Ground-state bootstrap of a soft mode with two components

On the whole of ℝ², with ħ = 1, H = ½(p_x² + p_y²) + V and
  V = −0.5(x² + y²) + 0.25(x² + y²)² + 0.25x²y² + 0.5(x² + y²)³.
Bound the ground energy E₀ on both sides.

Bounds, including derived ones, are rounded outwards (lower ones down, upper ones up). Widths and growth factors come from the printed numbers, and keep two significant digits.

Expanded, V = 0.5x⁶ + 1.5x⁴y² + 1.5x²y⁴ + 0.5y⁶ + 0.25x⁴ + 0.75x²y² + 0.25y⁴ − 0.5x² − 0.5y². The ground state is invariant under y → −y, x → −x and (x, y) → (y, x). The partial derivatives of V are
  V_x = 3x⁵ + 6x³y² + 3xy⁴ + x³ + 1.5xy² − x
  V_y = 3x⁴y + 6x²y³ + 3y⁵ + 1.5x²y + y³ − y
Stationarity, ⟨[H, O]⟩ = 0, gives
  O = xp_x: ⟨p_x²⟩ = 3⟨x⁶⟩ + 6⟨x⁴y²⟩ + 3⟨x²y⁴⟩ + ⟨x⁴⟩ + 1.5⟨x²y²⟩ − ⟨x²⟩
So E₀ = ⟨ε⟩, with ε = 2x⁶ + 6x⁴y² + 6x²y⁴ + 2y⁶ + 0.75x⁴ + 2.25x²y² + 0.75y⁴ − x² − y².

Every state has ⟨O†O⟩ ≥ 0, and the ground state also has ⟨O†[H, O]⟩ ≥ 0, as O cannot lower its energy. For O = ∂_x + W, with a polynomial W, these are ⟨P⟩ ≥ 0 and ⟨N⟩ ≥ 0, where
  P = xV_x + W² − W_x, N = ½V_xx − 2WV_x + 0.5|∇W|², and likewise in the other variables.

From below:
  O = ∂_x + 1.1x + 0.69x³ + 0.76xy²: P₁ = 3.4761x⁶ + 7.0488x⁴y² + 3.5776x²y⁴ + 2.518x⁴ + 3.172x²y² − 1.86x² − 0.76y² − 1.1
  O = ∂_y + 1.1y + 0.76x²y + 0.69y³: P₂ = 3.5776x⁴y² + 7.0488x²y⁴ + 3.4761y⁶ + 3.172x²y² + 2.518y⁴ − 0.76x² − 1.86y² − 1.1
  ε − 0.51P₁ − 0.51P₂ = 0.227189x⁶ + 0.580536x⁴y² + 0.580536x²y⁴ + 0.227189y⁶ − 0.53418x⁴ − 0.98544x²y² − 0.53418y⁴ + 0.3362x² + 0.3362y² + 1.122
This equals 1.122 + Σ vᵀGv, where the positive pivots of G's Gaussian elimination show that it is a sum of squares:
  v = (xy², x³, x), G = [0.220536, 0.180268, −0.24272; 0.180268, 0.227189, −0.26709; −0.24272, −0.26709, 0.3362], pivots ≈ 0.22, 0.080, 0.010
  v = (y³, x²y, y), G = [0.227189, 0.18, −0.26709; 0.18, 0.22, −0.25; −0.26709, −0.25, 0.3362], pivots ≈ 0.23, 0.077, 0.0032
Hence E₀ ≥ 1.122.

From above:
  O = ∂_x + 3.3x: N₃ = −19.8x⁶ − 39.6x⁴y² − 19.8x²y⁴ + 0.9x⁴ − 0.9x²y² + 1.5y⁴ + 8.1x² + 0.75y² + 4.945
  O = ∂_y + 3.3y: N₄ = −19.8x⁴y² − 39.6x²y⁴ − 19.8y⁶ + 1.5x⁴ − 0.9x²y² + 0.9y⁴ + 0.75x² + 8.1y² + 4.945
  −ε − 0.14N₃ − 0.14N₄ = 0.772x⁶ + 2.316x⁴y² + 2.316x²y⁴ + 0.772y⁶ − 1.086x⁴ − 1.998x²y² − 1.086y⁴ − 0.239x² − 0.239y² − 1.3846
This equals −1.97 + Σ vᵀGv:
  v = (y², x², 1), G = [0.52, 0.517, −0.539; 0.517, 0.52, −0.539; −0.539, −0.539, 0.5854], pivots ≈ 0.52, 0.0060, 0.025
  v = (xy², x³, x), G = [0.872, 0.7225, −0.758; 0.7225, 0.772, −0.803; −0.758, −0.803, 0.839], pivots ≈ 0.87, 0.17, 0.0035
  v = (y³, x²y, y), G = [0.772, 0.722, −0.803; 0.722, 0.871, −0.758; −0.803, −0.758, 0.839], pivots ≈ 0.77, 0.20, 0.0035
Hence E₀ ≤ 1.97.

From above:
  O = ∂_x − 2.7x + 3.8x³ + 4.1xy²: P₅ = 17.44x⁶ + 37.16x⁴y² + 19.81x²y⁴ − 19.52x⁴ − 20.64x²y² − 5.11x² − 4.1y² + 2.7
  O = ∂_x + 2.7x: N₆ = −16.2x⁶ − 32.4x⁴y² − 16.2x²y⁴ + 2.1x⁴ + 0.9x²y² + 1.5y⁴ + 6.9x² + 0.75y² + 3.145
  O = ∂_y − 2.7y + 4.1x²y + 3.8y³: P₇ = 19.81x⁴y² + 37.16x²y⁴ + 17.44y⁶ − 20.64x²y² − 19.52y⁴ − 4.1x² − 5.11y² + 2.7
  O = ∂_y + 2.7y: N₈ = −16.2x⁴y² − 32.4x²y⁴ − 16.2y⁶ + 1.5x⁴ + 0.9x²y² + 2.1y⁴ + 0.75x² + 6.9y² + 3.145
  −ε − 0.0669P₅ − 0.202N₆ − 0.0669P₇ − 0.202N₈ = 0.105664x⁶ + 0.005907x⁴y² + 0.005907x²y⁴ + 0.105664y⁶ − 0.171312x⁴ + 0.148032x²y² − 0.171312y⁴ + 0.070849x² + 0.070849y² − 1.63184
This equals −1.63184 + 0.15x²y² + Σ vᵀGv:
  v = (xy², x³, x), G = [0.005907, 0.0029535, −0.000984; 0.0029535, 0.105664, −0.085656; −0.000984, −0.085656, 0.070849], pivots ≈ 0.0059, 0.10, 0.0011
  v = (y³, y), G = [0.105664, −0.085656; −0.085656, 0.070849], pivots ≈ 0.11, 0.0014
Hence E₀ ≤ 1.63184.

Give weight 1 to x and y and weight 3 to each momentum. Both conditions, for all O up to a total weight, and stationarity, for products of two such O, form a semidefinite program in the moments. Its least and greatest ⟨H⟩ bound E₀, and its duals are checked exactly. The width between the bounds is relative to the zero-point energy, E₀ − min V ≈ 1.31.

constraints | free moments | lower | upper | width | seconds
⟨V⟩ with position moments only | 5 | −0.1291 | none | — | 0.03
weight 3, without ⟨O†[H, O]⟩ ≥ 0 | 5 | 1.133 | none | — | 0.03
weight 3 (12 operators) | 7 | 1.133 | 1.63 | 0.38 | 0.06
weight 4 (21 operators) | 12 | 1.155 | 1.1863 | 0.024 | 0.1
weight 5 (33 operators) | 18 | 1.1775 | 1.17973 | 0.0017 | 0.2
weight 6 (51 operators) | 24 | 1.178976 | 1.179032 | 4.3×10⁻⁵ | 0.2
weight 7 (75 operators) | 33 | 1.17901464 | 1.17901469 | 3.8×10⁻⁸ | 0.4

Trial states give E₀ ≤ 1.201 (Hartree product) and E₀ ≤ 1.17901467 (44 oscillator states a variable). The bootstrap's upper bound passes the first at weight 4.

With constraints left out at weight 5, each bound's distance from the opposite end of the best interval, [1.17901464, 1.17901467], grows by the factor in brackets:

restriction | lower | upper
momenta appear in no product | 1.1737 (×3.5) | 1.61 (×600)
no O above weight 3 mixes variables | 1.166 (×8.6) | 1.35 (×240)
⟨O†O⟩ only without momenta | 0.58 (×400) | 1.272 (×130)
⟨O†[H, O]⟩ ≥ 0 only to weight 4, stationarity kept | 1.1775 (×1.0) | 1.1862 (×10)
⟨O†O⟩ only to weight 4 | 1.158 (×14) | 1.1839 (×6.8)

The same constraints bound other means. The further columns are uncertified.

mean of | certified at weight 5 | a loose optimum at weight 3, without ⟨O†[H, O]⟩ ≥ 0 | Hartree product state
x² | [0.26863, 0.26964] | 0.2650 | 0.26
x²y² | [0.06271, 0.06336] | 0.069 | 0.068
x⁴ | [0.1901, 0.1916] | 0.2120 | 0.18
p_x² | [0.9821, 0.9837] | 0.94 | 1.00

The loose optimum has ⟨x⁴⟩/⟨x²⟩² = 3.02, while the true ratio is in [2.614, 2.656]. The covariance of x² and y² is in [−0.0100, −0.0088], so they are anticorrelated. The harmonic approximation min V + ½Σω, with min V ≈ −0.129 and ω ≈ 0.47, 1.77, gives 0.991, which is provably too low.